BHe⁵⁺ at a bond length of 0.7: a lower bound from the local energy of a Jastrow function, built term by term from a shortlist

Two electrons move around these fixed nuclei, with positions (x, y, z) in bohr:
  1: charge 5 at (0, 0, −0.042)
  2: charge 2 at (0, 0, 0.658)
E is the ground-state energy. In atomic units, without the constant repulsion between the nuclei, H = −∇²/2 + V, where ∇ acts on the coordinates of both electrons, u is the distance between them, and V is 1/u plus the sum over electrons and nuclei of −(charge)/(distance). Write Δ for ∇².
A variational calculation with many Gaussians gives −27.907, a little above E (computed). The task is to prove a lower bound without a basis set.

Terms that are alike share a coefficient, and are written as sums:
  Σ is over all the nuclei
  Σ_A is over nucleus 1
  Σ_B is over nucleus 2
  Σ_K is over the pair (1, 2), 0.70 apart
Inside a sum, a is an electron's distance from the first nucleus and b from the second. So |∇a| = 1 and Δa = 2/a, and c = ∇a·∇b is the cosine of the angle between the directions to the two nuclei. Also r² = x² + y² + z². A term for one electron stands for its sum over both.
Terms for both electrons depend on u and, inside a sum, on the electrons' distances a₁ and a₂ from the nucleus, on Hylleraas's coordinates s = a₁ + a₂ and t = a₁ − a₂, and on the scalar product h of their positions measured from it. In those terms p = a₁a₂, and c is instead h/p, the cosine of the angle between the electrons. Then
  |∇s|² = 2, |∇t|² = 2, |∇u|² = 2, |∇h|² = (s² + t²)/2, ∇s·∇t = 0, ∇s·∇u = s(1 − c)/u, ∇s·∇h = sc, ∇t·∇u = t(1 + c)/u, ∇t·∇h = −tc, ∇u·∇h = −u, Δs = 2s/p, Δt = −2t/p, Δu = 4/u, Δh = 0.

The local energy of φ = exp(−S) is
  W = Hφ/φ = V + ΔS/2 − |∇S|²/2.
For any state ψ, integration by parts gives ⟨ψ|H − W|ψ⟩ = ∫|∇ψ − ψ∇φ/φ|²/2 ≥ 0, so E ≥ inf W (Barta's inequality). Here S must be finite inside the region. It may have cusps, but no kink across a surface, which would add a delta function to W. W is concave in the coefficients of S, so optimizing them is a convex problem with one constraint for each configuration, and only a few constraints are active. Adding a multiple of f to S changes W at the rate Δf/2 − ∇S·∇f. It can raise the best bound by at most its coefficient times the sum of these rates, weighted by the active constraints' Lagrange multipliers. Limits are for ε → 0⁺. Where W diverges, the constraint is that its leading coefficient is not negative, and the rates are those of that coefficient. The rates use the printed coefficients. Multipliers and optimized values are only computed. The multipliers add up to 1, apart from those where W diverges, and negligible ones are left out. “Proved” means that W ≥ the bound was verified for all configurations by interval arithmetic on boxes, with 1/r as a coordinate far away, and with each pole bounded through its coefficient. In six dimensions that is costly, so only the last S is proved. To keep it affordable, the optimization holds the coefficient of each pole at a nucleus above 0.06, and that of 1/u above 0.15. The proved bound is rounded down, and the gaps and the final percentage come from the printed energies.

Start with S = α Σ_A(a) + β Σ_B(a), a product of orbitals on all the nuclei. W's poles at the nuclei must not be negative, so α ≥ 5 and β ≥ 2. But far away all the ∇a are parallel, so |∇S|² tends to at least 98, and the best bound is only −49. S needs each cusp only near its own nucleus.

The first new term comes from a scan of logarithms and reciprocals of sums over the nuclei, with constants sized from the charges and the variational calculation. Every candidate in turn is added, with all the coefficients roughly optimized, and one is picked by how much of the gap to the computed E it closes, with a penalty for its length. The other candidates shown are sampled afterwards, favouring those that gain, but leaving out any that beat it or nearly tie.

Round 1. About 70 candidates are tried for a term γf, including these:
  f = ln(1.5 Σ_A(exp(−4a)) + Σ_B(exp(−4a))).
  f = ln(5 Σ_A(exp(−2.5a)) + Σ_B(exp(−2.5a))).
  f = ln(1.5 Σ_A(exp(−5a)) + Σ_B(exp(−5a))).
With all the coefficients optimized again:
  f | best γ | bound
  ln(1.5 Σ_A(exp(−4a)) + Σ_B(exp(−4a))) | −0.54 | −30.3
  ln(5 Σ_A(exp(−2.5a)) + Σ_B(exp(−2.5a))) | −1.8 | −29.9
  ln(1.5 Σ_A(exp(−5a)) + Σ_B(exp(−5a))) | −0.40 | −30.6
Keep ln(5 Σ_A(exp(−2.5a)) + Σ_B(exp(−2.5a))), so that S = α Σ_A(a) + β Σ_B(a) + γ ln(5 Σ_A(exp(−2.5a)) + Σ_B(exp(−2.5a))).
Refined further, the optimum has γ ≈ −1.74, β ≈ −0.0249 and α ≈ 0.85, and before rounding gives inf W ≈ −29.94 (computed), which leaves a gap of 2.0 to the computed E.
At the optimum, the active constraints are:
  (1) electron 1 at (−0.4, 0.01, 0.14), 0.44 from nucleus 1; electron 2 at (0.4, 0, 0.13), 0.44 from nucleus 1; u ≈ 0.80: multiplier 1
  (2) electron 1 at (ε, 0, −0.042), on nucleus 1; electron 2 at (0.41, 0, 1.19), 0.67 from nucleus 2; u ≈ 1.3: εW → α − 2.42γ − 5 (to three digits), multiplier 5.1

Later terms often gain nothing until others are there, so a larger search, which is not shown, first makes a shortlist. From about 210 simple terms, sized in the same way, it adds many to S, picking each to reduce the mean square of W's shortfall below a goal near the computed E. It then drops the least useful of them until nine are left, and repeats the adding and dropping twice more.
The later rounds go back to the S of round 1, and only decide in what order to add these terms, and when to stop. Each optimizes roughly with every unused one, then fully with the three that look best, and keeps the best of those. Their pairs are tried too, and the best pair is kept instead if it does clearly better and none of the three gains much alone. Only then are the pairs shown, without near-ties. A few other terms are drawn at random for comparison. They are never kept, and are left out if they nearly tie with the best of the three, or beat it.

Round 2. The shortlist has nine candidates for a term δf, and these look best:
  f = u, Δf = 4/u.
  f = u/(0.5 + u), Δf = 4/(u(0.5 + u)) − 8/(0.5 + u)² + 4u/(0.5 + u)³.
  f = Σ_K(1/(0.02 + ab)), Δf = Σ_K(−2a/(b(0.02 + ab)²) − 2b/(a(0.02 + ab)²) − 2c/(0.02 + ab)² + 2a²/(0.02 + ab)³ + 2b²/(0.02 + ab)³ + 4abc/(0.02 + ab)³).
Others, for comparison:
  f = Σ_A(t²/(1 + s + u)²), Δf = Σ_A(4/(1 + s + u)² − 4t²/(p(1 + s + u)²) − 8t²(2 + c)/(u(1 + s + u)³) − 4st²/(p(1 + s + u)³) + 12st²(1 − c)/(u(1 + s + u)⁴) + 24t²/(1 + s + u)⁴).
  f = Σ_B(t²/((0.5 + s)(0.5 + u))).
  f = ln(0.1 Σ_A(exp(−5a)) + Σ_B(exp(−5a))).
  f = Σ_B(ln(0.05 + a²)), Δf = Σ_B(6/(0.05 + a²) − 4a²/(0.05 + a²)²).
With all the coefficients optimized again:
  f | rates at (1), (2) | weighted sum | best δ | bound
  u | −6.7, 0 | −6.7 | −0.047 | −29.63
  u/(0.5 + u) | −2.4, 0 | −2.4 | −0.21 | −29.59
  Σ_K(1/(0.02 + ab)) | 83, −1700 | −8600 | −0.000061 | −29.60
  Σ_A(t²/(1 + s + u)²) | 0.28, −0.27 | −1.1 | no gain (meaning under about 1% of what is left to gain)
  Σ_B(t²/((0.5 + s)(0.5 + u))) | 0.85, 0 | 0.85 | 0.054 | −29.91
  ln(0.1 Σ_A(exp(−5a)) + Σ_B(exp(−5a))) | 13, −3.8 | −6.4 | −0.025 | −29.83
  Σ_B(ln(0.05 + a²)) | −3.4, 0 | −3.4 | −0.025 | −29.87
Keep u/(0.5 + u), so that S = α Σ_A(a) + β Σ_B(a) + γ ln(5 Σ_A(exp(−2.5a)) + Σ_B(exp(−2.5a))) + δu/(0.5 + u).
Refined further, the optimum has δ ≈ −0.213, γ ≈ −1.71, β ≈ 0 and α ≈ 0.922, and before rounding gives inf W ≈ −29.59 (computed), which leaves a gap of 1.7.
At the optimum, the active constraints are:
  (1) electron 1 at (0.13, 0, 0.11), 0.20 from nucleus 1; electron 2 at (0.22, 0, 1.71), 1.1 from nucleus 2; u ≈ 1.6: multiplier 0.5
  (2) electron 1 at (0.14, 0, 0.1), 0.20 from nucleus 1; electron 2 at (1.38, 0, 0.71), 1.4 from nucleus 2; u ≈ 1.4: multiplier 0.5
  (3) electron 1 at (ε, 0, −0.042), on nucleus 1; electron 2 at (2, 0, −2.6), 3.2 from nucleus 1; u ≈ 3.2: εW → α − 2.42γ − 5 (to three digits), multiplier 4.3
  (4) electron 1 at (1/ε, 0, 0), far away; electron 2 at (1/ε + 0.7ε, −0.7ε, 0.1ε), far away; u → 0: εW → 4.02δ + 1.01 (to three digits), multiplier 0.019

Round 3. The shortlist has eight candidates for a term ηf, and these look best:
  f = ln(Σ(a)), for which, with m for the sum, ∇m = Σ((1)∇a), Δm = Σ(2/a) and Δf = Δm/m − |∇m|²/m².
  f = Σ_A(t²/(0.5 + s + u)), Δf = Σ_A(4/(0.5 + s + u) − 4t²/(p(0.5 + s + u)) − 4t²(2 + c)/(u(0.5 + s + u)²) − 2st²/(p(0.5 + s + u)²) + 4st²(1 − c)/(u(0.5 + s + u)³) + 8t²/(0.5 + s + u)³).
  f = Σ_K(1/(0.02 + ab)).
Another, for comparison:
  f = Σ_B(u/(0.5 + s)), Δf = Σ_B(4/(u(0.5 + s)) − 2s(1 − c)/(u(0.5 + s)²) − 2su/(p(0.5 + s)²) + 4u/(0.5 + s)³).
One term drawn for comparison is left out, because its weighted sum of rates is unreliable.
With all the coefficients optimized again:
  f | rates at (1), (2), (3), (4) | weighted sum | best η | bound
  ln(Σ(a)) | 2.0, 1.6, 1.4, 0 | 7.8 | 0.15 | −29.35
  Σ_A(t²/(0.5 + s + u)) | −2.8, −2.8, −1.1, 0 | −7.5 | −0.046 | −29.54
  Σ_K(1/(0.02 + ab)) | 75, 83, −1700, 0 | −7200 | −0.000029 | −29.43
  Σ_B(u/(0.5 + s)) | −0.28, 0.40, 0, 0 | 0.06 | no gain
Keep ln(Σ(a)), so that S = α Σ_A(a) + β Σ_B(a) + γ ln(5 Σ_A(exp(−2.5a)) + Σ_B(exp(−2.5a))) + δu/(0.5 + u) + η ln(Σ(a)).
Refined further, the optimum has η ≈ 0.155, δ ≈ −0.213, γ ≈ −1.67, β ≈ −0.126 and α ≈ 0.794, and before rounding gives inf W ≈ −29.35 (computed), which leaves a gap of 1.4.
At the optimum, the active constraints are:
  (1) electron 1 at (0.39, 0, 0.14), 0.43 from nucleus 1; electron 2 at (−0.39, 0, 0.14), 0.43 from nucleus 1; u ≈ 0.78: multiplier 0.9
  (2) electron 1 at (0.073, 0.001, −0.094), 0.090 from nucleus 1; electron 2 at (0.536, 0, 0.374), 0.61 from nucleus 2; u ≈ 0.66: multiplier 0.1
  (3) electron 1 at (ε, 0, −0.042), on nucleus 1; electron 2 at (0.62, 0, 0.26), 0.69 from nucleus 1; u ≈ 0.69: εW → α − 2.42γ + 1.43η − 5 (to three digits), multiplier 4
  (4) electron 1 at (1/ε, 0, 0), far away; electron 2 at (1/ε + 0.7ε, −0.7ε, 0.1ε), far away; u → 0: εW → 4.02δ + 1.01 (to three digits), multiplier 0.56

Round 4. The shortlist has seven candidates for a term ζf, and these look best:
  f = Σ_A(ln(0.2 + a²)), Δf = Σ_A(6/(0.2 + a²) − 4a²/(0.2 + a²)²).
  f = ln(1.5 Σ_A(exp(−5a)) + Σ_B(exp(−5a))).
  f = Σ_K(1/(0.02 + ab)).
With all the coefficients optimized again:
  f | rates at (1), (2), (3), (4) | weighted sum | best ζ | bound
  Σ_A(ln(0.2 + a²)) | −10, 2.7, 0, 0 | −8.7 | −0.019 | −29.245
  ln(1.5 Σ_A(exp(−5a)) + Σ_B(exp(−5a))) | 25, −15, −4.9, 0 | 1.4 | 0.051 | −29.294
  Σ_K(1/(0.02 + ab)) | 82, 360, −1700, 0 | −6700 | −0.000017 | −29.255
Keep Σ_A(ln(0.2 + a²)), so that S = α Σ_A(a) + β Σ_B(a) + γ ln(5 Σ_A(exp(−2.5a)) + Σ_B(exp(−2.5a))) + δu/(0.5 + u) + η ln(Σ(a)) + ζ Σ_A(ln(0.2 + a²)).
Refined further, the optimum has ζ ≈ −0.0196, η ≈ 0.0877, δ ≈ −0.187, γ ≈ −1.64, β ≈ −0.0865 and α ≈ 0.974, and before rounding gives inf W ≈ −29.25 (computed), which leaves a gap of 1.3.
At the optimum, the active constraints are:
  (1) electron 1 at (0.115, 0, −0.022), 0.12 from nucleus 1; electron 2 at (0.596, 0, 0.433), 0.64 from nucleus 2; u ≈ 0.66: multiplier 0.88
  (2) electron 1 at (0.26, 0, 0.06), 0.28 from nucleus 1; electron 2 at (−0.47, 0, 0.26), 0.56 from nucleus 1; u ≈ 0.76: multiplier 0.12
  (3) electron 1 at (ε, 0, −0.042), on nucleus 1; electron 2 at (0.49, 0, 0.44), 0.54 from nucleus 2; u ≈ 0.69: εW → α − 2.42γ + 1.43η − 5 (to three digits), multiplier 0.18

Round 5. The shortlist has six candidates for a term κf, and these look best:
  f = Σ_A(t²/(0.2 + s)), Δf = Σ_A(4/(0.2 + s) − 4t²/(p(0.2 + s)) − 2st²/(p(0.2 + s)²) + 4t²/(0.2 + s)³).
  f = Σ_A(t²/(0.5 + s + u)).
  f = u.
Others, for comparison:
  f = ln(0.5 Σ_A(exp(−6a)) + Σ_B(exp(−6a))).
  f = ln(2 Σ_A(exp(−10a)) + Σ_B(exp(−10a))).
With all the coefficients optimized again:
  f | rates at (1), (2), (3) | weighted sum | best κ | bound
  Σ_A(t²/(0.2 + s)) | −5.7, 1.5, −2.1 | −5.2 | −0.096 | −28.92
  Σ_A(t²/(0.5 + s + u)) | −4.0, 0.75, −0.87 | −3.6 | −0.18 | −28.93
  u | 2.6, −5.9, 0 | 1.6 | 0.019 | −29.22
  ln(0.5 Σ_A(exp(−6a)) + Σ_B(exp(−6a))) | −5.0, 24, −5.8 | −2.6 | −0.020 | −29.21
  ln(2 Σ_A(exp(−10a)) + Σ_B(exp(−10a))) | −2.9, 48, −10 | 1.4 | no gain
Keep Σ_A(t²/(0.2 + s)), so that S = α Σ_A(a) + β Σ_B(a) + γ ln(5 Σ_A(exp(−2.5a)) + Σ_B(exp(−2.5a))) + δu/(0.5 + u) + η ln(Σ(a)) + ζ Σ_A(ln(0.2 + a²)) + κ Σ_A(t²/(0.2 + s)).
Refined further, the optimum has κ ≈ −0.0966, ζ ≈ −0.0991, η ≈ 0.0357, δ ≈ −0.213, γ ≈ −1.62, β ≈ 0.0049 and α ≈ 1.1, and before rounding gives inf W ≈ −28.92 (computed), which leaves a gap of 1.0.
At the optimum, the active constraints are:
  (1) electron 1 at (0.18, 0, −0.06), 0.18 from nucleus 1; electron 2 at (−0.29, 0, 0.14), 0.34 from nucleus 1; u ≈ 0.51: multiplier 0.56
  (2) electron 1 at (0.18, 0, 0.01), 0.19 from nucleus 1; electron 2 at (0.11, 0, 1.31), 0.66 from nucleus 2; u ≈ 1.3: multiplier 0.27
  (3) electron 1 at (0.15, 0, 0), 0.16 from nucleus 1; electron 2 at (0.68, 0, 0.48), 0.70 from nucleus 2; u ≈ 0.72: multiplier 0.17
  (4) electron 1 at (1/ε, 0, 0), far away; electron 2 at (1/ε + 0.7ε, −0.7ε, 0.1ε), far away; u → 0: εW → 4.02δ + 1.01 (to three digits), multiplier 0.51
  (5) electron 1 at (ε², 0, −0.042), on nucleus 1; electron 2 at (ε, 0, 0.1ε − 0.042), on nucleus 1; u → 0: ε²W → α − 2.42γ + 1.43η − 5 (to three digits), multiplier 1.9

Round 6. The shortlist has five candidates for a term νf, and these look best:
  f = Σ_A(t²/(0.5 + s + u)).
  f = Σ_K(1/(0.02 + ab)).
  f = Σ_A(1/(0.5 + s)), Δf = Σ_A(4/(0.5 + s)³ − 2s/(p(0.5 + s)²)).
Others, for comparison:
  f = ln(Σ(1/(1 + a)⁴)), for which, with m for the sum, ∇m = Σ((−4/(1 + a)⁵)∇a), Δm = Σ(20/(1 + a)⁶ − 8/(a(1 + a)⁵)) and Δf = Δm/m − |∇m|²/m².
  f = z/(0.2 + r²)², Δf = 24r²z/(0.2 + r²)⁴ − 20z/(0.2 + r²)³.
With all the coefficients optimized again:
  f | rates at (1), (2), (3), (4), (5) | weighted sum | best ν | bound
  Σ_A(t²/(0.5 + s + u)) | 0.97, −1.9, −2.5, 0, 0 | −0.39 | −0.077 | −28.91
  Σ_K(1/(0.02 + ab)) | 200, 150, 190, 0, −1800 | −3200 | −0.00020 | −28.65
  Σ_A(1/(0.5 + s)) | 2.7, 1.2, 1.4, 0, −4.0 | −5.5 | −0.10 | −28.55
  ln(Σ(1/(1 + a)⁴)) | 5.0, 9.8, 5.0, 0, −3.6 | −0.54 | no gain
  z/(0.2 + r²)² | 10, −22, −16, 0, 0 | −3.1 | no gain
Keep Σ_A(1/(0.5 + s)), so that S = α Σ_A(a) + β Σ_B(a) + γ ln(5 Σ_A(exp(−2.5a)) + Σ_B(exp(−2.5a))) + δu/(0.5 + u) + η ln(Σ(a)) + ζ Σ_A(ln(0.2 + a²)) + κ Σ_A(t²/(0.2 + s)) + ν Σ_A(1/(0.5 + s)).
Refined further, the optimum has ν ≈ −0.0988, κ ≈ −0.184, ζ ≈ 0.0172, η ≈ −0.0789, δ ≈ −0.213, γ ≈ −1.49, β ≈ 0.186 and α ≈ 1.19, and before rounding gives inf W ≈ −28.55 (computed), which leaves a gap of 0.64.
At the optimum, the active constraints with the largest multipliers, apart from those where W diverges, are:
  (1) electron 1 at (−0.15, 0, −0.18), 0.20 from nucleus 1; electron 2 at (0.41, 0, 0.2), 0.48 from nucleus 1; u ≈ 0.68: multiplier 0.786
  (2) electron 1 at (0, 0, 0.026), 0.068 from nucleus 1; electron 2 at (0, 0, 0.255), 0.30 from nucleus 1; u ≈ 0.23: multiplier 0.18
  (3) electron 1 at (0, 0, −0.12), 0.078 from nucleus 1; electron 2 at (0, 0, −0.38), 0.34 from nucleus 1; u ≈ 0.26: multiplier 0.03
  (4) electron 1 at (0, 0, 1.11), 0.45 from nucleus 2; electron 2 at (0.2/ε, 0, −1/ε), far away: multiplier 0.004

Round 7. The shortlist has four candidates for a term τf, and these look best:
  f = ln(1.5 Σ_A(exp(−5a)) + Σ_B(exp(−5a))).
  f = Σ_A(t²/(0.5 + s + u)).
  f = u.
Another, for comparison:
  f = Σ_K(ln(0.2 + (a − b)²)), Δf = Σ_K(4(a − b)/(a(0.2 + (a − b)²)) − 4(a − b)/(b(0.2 + (a − b)²)) + 4(1 − c)/(0.2 + (a − b)²) + 8(a − b)²(c − 1)/(0.2 + (a − b)²)²).
With all the coefficients optimized again:
  f | best τ | bound
  ln(1.5 Σ_A(exp(−5a)) + Σ_B(exp(−5a))) | 0.043 | −28.51
  Σ_A(t²/(0.5 + s + u)) | −0.24 | −28.52
  u | −0.056 | −28.52
  Σ_K(ln(0.2 + (a − b)²)) | 0.010 | −28.53
Some pairs, as τf + ξg:
  f | g | best τ, ξ | bound
  ln(1.5 Σ_A(exp(−5a)) + Σ_B(exp(−5a))) | Σ_A(t²/(0.5 + s + u)) | 0.043, −0.28 | −28.47
  ln(1.5 Σ_A(exp(−5a)) + Σ_B(exp(−5a))) | u | 0.039, −0.053 | −28.50
  Σ_A(t²/(0.5 + s + u)) | u | −0.71, −0.10 | −28.25
Keep Σ_A(t²/(0.5 + s + u)) and u, so that S = α Σ_A(a) + β Σ_B(a) + γ ln(5 Σ_A(exp(−2.5a)) + Σ_B(exp(−2.5a))) + δu/(0.5 + u) + η ln(Σ(a)) + ζ Σ_A(ln(0.2 + a²)) + κ Σ_A(t²/(0.2 + s)) + ν Σ_A(1/(0.5 + s)) + τ Σ_A(t²/(0.5 + s + u)) + ξu.
Refined further, the optimum has ξ ≈ −0.1, τ ≈ −0.715, ν ≈ −0.0993, κ ≈ 0.141, ζ ≈ 0.0293, η ≈ −0.0861, δ ≈ −0.162, γ ≈ −1.49, β ≈ 0.185 and α ≈ 1.2, and before rounding gives inf W ≈ −28.25 (computed), which leaves a gap of 0.34.
At the optimum, the active constraints are:
  (1) electron 1 at (0.12, 0, −0.21), 0.21 from nucleus 1; electron 2 at (0.33, 0, 0.23), 0.43 from nucleus 1; u ≈ 0.49: multiplier 0.82
  (2) electron 1 at (0, 0, 0.05), 0.092 from nucleus 1; electron 2 at (0, 0, 0.24), 0.28 from nucleus 1; u ≈ 0.19: multiplier 0.15
  (3) electron 1 at (0, 0, 1.1), 0.44 from nucleus 2; electron 2 at (0, 0, −1/ε), far away: multiplier 0.03
  (4) electron 1 at (ε, 0, −0.042), on nucleus 1; electron 2 at (0.19, 0, 0.17), 0.28 from nucleus 1; u ≈ 0.28: εW → α − 2.42γ + 1.43η − 1.52κ − 1.62ν − 0.603τ − 5 (to three digits), multiplier 1.1
  (5) electron 1 at (0.02, 0, 0.02), 0.065 from nucleus 1; electron 2 at (0.02 + 0.1ε, −0.6ε, 0.02 + 0.8ε), 0.065 from nucleus 1; u → 0: εW → 3.98δ + 1.99ξ + 0.995 (to three digits), multiplier 0.071
  (6) electron 1 at (ε, 0, 0.658), on nucleus 2; electron 2 at (0.36, 0, −0.21), 0.40 from nucleus 1; u ≈ 0.94: εW → β − 1.34γ + 1.43η − 2 (to three digits), multiplier 0.034

Round 8. The shortlist has two candidates for a term θf:
  f = ln(1.5 Σ_A(exp(−5a)) + Σ_B(exp(−5a))).
  f = Σ_K(1/(0.02 + ab)).
Others, for comparison:
  f = ln(0.03 Σ_A(exp(−6a)) + Σ_B(exp(−6a))).
  f = ln(10 Σ_A(exp(−5a)) + Σ_B(exp(−5a))).
  f = 1/(0.02 + r²), Δf = 8r²/(0.02 + r²)³ − 6/(0.02 + r²)².
  f = Σ_B(ln(0.02 + a²)), Δf = Σ_B(6/(0.02 + a²) − 4a²/(0.02 + a²)²).
With all the coefficients optimized again:
  f | rates at (1), (2), (3), (4), (5), (6) | weighted sum | best θ | bound
  ln(1.5 Σ_A(exp(−5a)) + Σ_B(exp(−5a))) | 11.7, −25.5, 40.9, −4.90, 0, −4.78 | 1.4 | 0.052 | −28.20
  Σ_K(1/(0.02 + ab)) | 180, 22, 35, −1700, 0, −1700 | −1800 | −0.000037 | −28.19
  ln(0.03 Σ_A(exp(−6a)) + Σ_B(exp(−6a))) | 4.5, −50, 49, −4.0, 0, −6.0 | −6.9 | −0.0069 | −28.22
  ln(10 Σ_A(exp(−5a)) + Σ_B(exp(−5a))) | 11, −28, 42, −5.0, 0, −3.8 | 0.45 | 0.037 | −28.24
  1/(0.02 + r²) | 510, −3800, 8.8, 0, 0, 0 | −150 | no gain
  Σ_B(ln(0.02 + a²)) | −6.84, 39.8, −17.5, 0, 0, 0 | −0.16 | no gain
Keep Σ_K(1/(0.02 + ab)), so that S = α Σ_A(a) + β Σ_B(a) + γ ln(5 Σ_A(exp(−2.5a)) + Σ_B(exp(−2.5a))) + δu/(0.5 + u) + η ln(Σ(a)) + ζ Σ_A(ln(0.2 + a²)) + κ Σ_A(t²/(0.2 + s)) + ν Σ_A(1/(0.5 + s)) + τ Σ_A(t²/(0.5 + s + u)) + ξu + θ Σ_K(1/(0.02 + ab)).
Refined further, the optimum has θ ≈ −0.0000365, ξ ≈ −0.109, τ ≈ −0.894, ν ≈ −0.0845, κ ≈ 0.249, ζ ≈ 0.0272, η ≈ −0.0859, δ ≈ −0.158, γ ≈ −1.48, β ≈ 0.182 and α ≈ 1.25, and before rounding gives inf W ≈ −28.192 (computed), which leaves a gap of 0.29.
At the optimum, the active constraints with the largest multipliers, apart from those where W diverges, are:
  (1) electron 1 at (0.16, 0, −0.2), 0.22 from nucleus 1; electron 2 at (0.33, 0, 0.25), 0.44 from nucleus 1; u ≈ 0.48: multiplier 0.727
  (2) electron 1 at (0, 0, 0.026), 0.068 from nucleus 1; electron 2 at (0, 0, 0.189), 0.23 from nucleus 1; u ≈ 0.16: multiplier 0.13
  (3) electron 1 at (−0.04, 0, −0.08), 0.055 from nucleus 1; electron 2 at (0.37, 0, 0.28), 0.49 from nucleus 1; u ≈ 0.55: multiplier 0.08
  (4) electron 1 at (0, 0, 1.01), 0.35 from nucleus 2; electron 2 at (0, 0, −1/ε), far away: multiplier 0.04

Round 9. The shortlist has one candidate for a term ωf:
  f = ln(1.5 Σ_A(exp(−5a)) + Σ_B(exp(−5a))).
Others, for comparison:
  f = ln(1.5 Σ_A(exp(−10a)) + Σ_B(exp(−10a))).
  f = Σ_K(1/(0.2 + ab)), Δf = Σ_K(−2a/(b(0.2 + ab)²) − 2b/(a(0.2 + ab)²) − 2c/(0.2 + ab)² + 2a²/(0.2 + ab)³ + 2b²/(0.2 + ab)³ + 4abc/(0.2 + ab)³).
With all the coefficients optimized again:
  f | best ω | bound
  ln(1.5 Σ_A(exp(−5a)) + Σ_B(exp(−5a))) | 0.047 | −28.154
  ln(1.5 Σ_A(exp(−10a)) + Σ_B(exp(−10a))) | 0.0055 | −28.159
  Σ_K(1/(0.2 + ab)) | no gain
Keep ln(1.5 Σ_A(exp(−5a)) + Σ_B(exp(−5a))), so that S = α Σ_A(a) + β Σ_B(a) + γ ln(5 Σ_A(exp(−2.5a)) + Σ_B(exp(−2.5a))) + δu/(0.5 + u) + η ln(Σ(a)) + ζ Σ_A(ln(0.2 + a²)) + κ Σ_A(t²/(0.2 + s)) + ν Σ_A(1/(0.5 + s)) + τ Σ_A(t²/(0.5 + s + u)) + ξu + θ Σ_K(1/(0.02 + ab)) + ω ln(1.5 Σ_A(exp(−5a)) + Σ_B(exp(−5a))).
Refined further, the optimum has ω ≈ 0.0465, θ ≈ −0.0000333, ξ ≈ −0.108, τ ≈ −0.905, ν ≈ −0.0978, κ ≈ 0.246, ζ ≈ 0.0293, η ≈ −0.0895, δ ≈ −0.156, γ ≈ −1.73, β ≈ 0.171 and α ≈ 0.842, and before rounding gives inf W ≈ −28.154 (computed), which leaves a gap of 0.25.

With the coefficients rounded one at a time, optimizing the rest again, and with room left for the interval arithmetic,
  S = 0.81 Σ_A(a) + 0.17 Σ_B(a) − 1.76 ln(5 Σ_A(exp(−2.5a)) + Σ_B(exp(−2.5a))) − 0.157u/(0.5 + u) − 0.09 ln(Σ(a)) + 0.025 Σ_A(ln(0.2 + a²)) + 0.25 Σ_A(t²/(0.2 + s)) − 0.1 Σ_A(1/(0.5 + s)) − 0.9 Σ_A(t²/(0.5 + s + u)) − 0.11u − 0.00004 Σ_K(1/(0.02 + ab)) + 0.05 ln(1.5 Σ_A(exp(−5a)) + Σ_B(exp(−5a)))
is proved to give E ≥ −28.18. Without the electrons' repulsion the energy would be −30.85 (computed), so the bound recovers about 91% of what the repulsion adds.